How much do the electrons of Bi⁴⁷⁺ repel?

Bi⁴⁷⁺ (krypton-like bismuth) has 36 electrons and a fixed nucleus, with H = Σᵢ(−½∇ᵢ² − 83/rᵢ) + W (continuum, nonrelativistic, atomic units), where W sums 1/rᵢⱼ over 630 pairs. Bound ⟨W⟩ and ⟨Σ1/rᵢ⟩ in an exact ground state, of energy E.

Bounds are rounded outwards (lower ones down, upper ones up). The gap and percentages come from the printed numbers.

The Hartree–Fock determinant [Ar] 3d¹⁰ 4s² 4p⁶ ¹S gives E ≤ −18559. So for any number t, a lower bound L on H + tW gives, in the ground state, t⟨W⟩ ≥ L − E ≥ L + 18559. Smearing the 36 electrons to Gaussians of width s lowers their repulsion, and their difference from a screening charge (charges q shaped like exp(−r²/a²)) has a positive Coulomb energy. Dropping that square gives Onsager's inequality W ≥ Σᵢu(rᵢ) − D, with u(r) = maxₛ[Σq erf(r/√(a² + s²))/r − 1/(√(2π)s)] and D = ΣΣqq′/√(π(a² + a′²)). That leaves independent electrons, whose lowest levels we add up. At t = 0, (q, a) = (1.6, 0.017), (5.8, 0.049), (17.2, 0.13), (11.3, 0.31) gives D ≤ 3608.93 (the unrounded sum of self-energies near 60.1, 274, 908, 164 and cross terms near 202, 237, 65.7, 810, 236, 652). At a few radii, with one term for each Gaussian and the smeared electron's self-energy last, adding the terms as rounded:

r | best s | u(r) | screened charge 83 − ru
0.01 | 0.012 | 81 + 128 + 148 + 41 − 33 = 365 | 79.4
0.02 | 0.015 | 63 + 122 + 147 + 41 − 27 = 346 | 76.1
0.05 | 0.024 | 31.5 + 93.4 + 140.1 + 40.7 − 16.6 = 289.1 | 68.5
0.1 | 0.038 | 16.0 + 56.7 + 121.0 + 39.5 − 10.5 = 222.7 | 60.7
0.2 | 0.068 | 8.0 + 29.0 + 81.4 + 35.4 − 5.9 = 147.9 | 53.4
0.5 | 0.19 | 3.20 + 11.60 + 34.33 + 21.43 − 2.10 = 68.46 | 48.8
1 | 0.44 | 1.60 + 5.79 + 17.16 + 11.20 − 0.91 = 34.84 | 48.2

Lower bounds on the filled levels of −½∇² − 83/r + u are 1s² −3095.60, 2s² −602.76, 2p⁶ −586.07, 3s² −210.05, 3p⁶ −202.08, 3d¹⁰ −187.09, 4s² −101.53, 4p⁶ −97.91, so E ≥ −15207.14 − 3608.93 ≥ −18817. That gap, 258 or 1.4% of the upper bound's size, gets divided by t, so t can't be small, while a large t distorts the atom.

The ground state's kinetic energy is |E| (virial theorem), so rescaling it gives the sharper 2|E| − t⟨W⟩ ≤ 2√(|E||L|). As |E| − √(|E||L|) grows with |E| here, 18559 may stand for |E|. The table shows both versions.

t | L | ⟨W⟩, plain | ⟨W⟩, rescaled
−1 | −22390 | ≤ 3831 | ≤ 3652
−0.95 | −22197 | ≤ 3830 | ≤ 3659
−0.7 | −21256 | ≤ 3853 | ≤ 3723
−0.5 | −20529 | ≤ 3940 | ≤ 3841
−0.2 | −19484 | ≤ 4625 | ≤ 4569
0.2 | −18174 | ≥ 1925 | ≥ 1935
0.5 | −17257 | ≥ 2604 | ≥ 2651
0.7 | −16678 | ≥ 2687 | ≥ 2758
1 | −15860 | ≥ 2699 | ≥ 2804
1.5 | −14652 | ≥ 2604 | ≥ 2758
2 | −13738 | ≥ 2410 | ≥ 2591

At t = −1, the repulsion is gone, and L = −83²(2/2 + 8/8 + 18/18 + 8/32). Hence ⟨W⟩ ≤ 2(18559 − √(18559 × 22390))/(−1) ≤ 3652.

At t = 1, with u and D multiplied by 2, (q, a) = (1.7, 0.018), (6.6, 0.055), (17.2, 0.17), (10.2, 0.46) gives 2D ≤ 5806.64 (the unrounded sum of self-energies near 128, 632, 1389, 180 and cross terms near 438, 386, 85.0, 1434, 328, 807) and, per electron, the lower bounds 1s² −2834.26, 2s² −412.29, 2p⁶ −384.03, 3s² −83.12, 3p⁶ −71.75, 3d¹⁰ −50.27, 4s² −22.21, 4p⁶ −18.62, so H + tW ≥ −10052.86 − 5806.64 ≥ −15860. Hence ⟨W⟩ ≥ 2(18559 − √(18559 × 15860))/1 ≥ 2804.

So 2804 ≤ ⟨W⟩ ≤ 3652, around the determinant's 3490. The width is 24% of that value and 3.3 times the energy gap, and rescaling removed 25% of the plain interval. The virial theorem also gives 83⟨Σ1/rᵢ⟩ = ⟨W⟩ + 2|E|, so ⟨Σ1/rᵢ⟩ is between (2804 + 37118)/83 ≥ 480 and (3652 + 37634)/83 ≤ 498. The determinant has 2 × 82.4 + 2 × 19.5 + 6 × 19.5 + 2 × 7.7 + 6 × 7.7 + 10 × 7.6 + 2 × 3.9 + 6 × 3.8 ≈ 489, subshell by subshell. The ratio of repulsion to nuclear attraction, ⟨W⟩/(⟨W⟩ + 2|E|), lies between 0.069 and 0.090.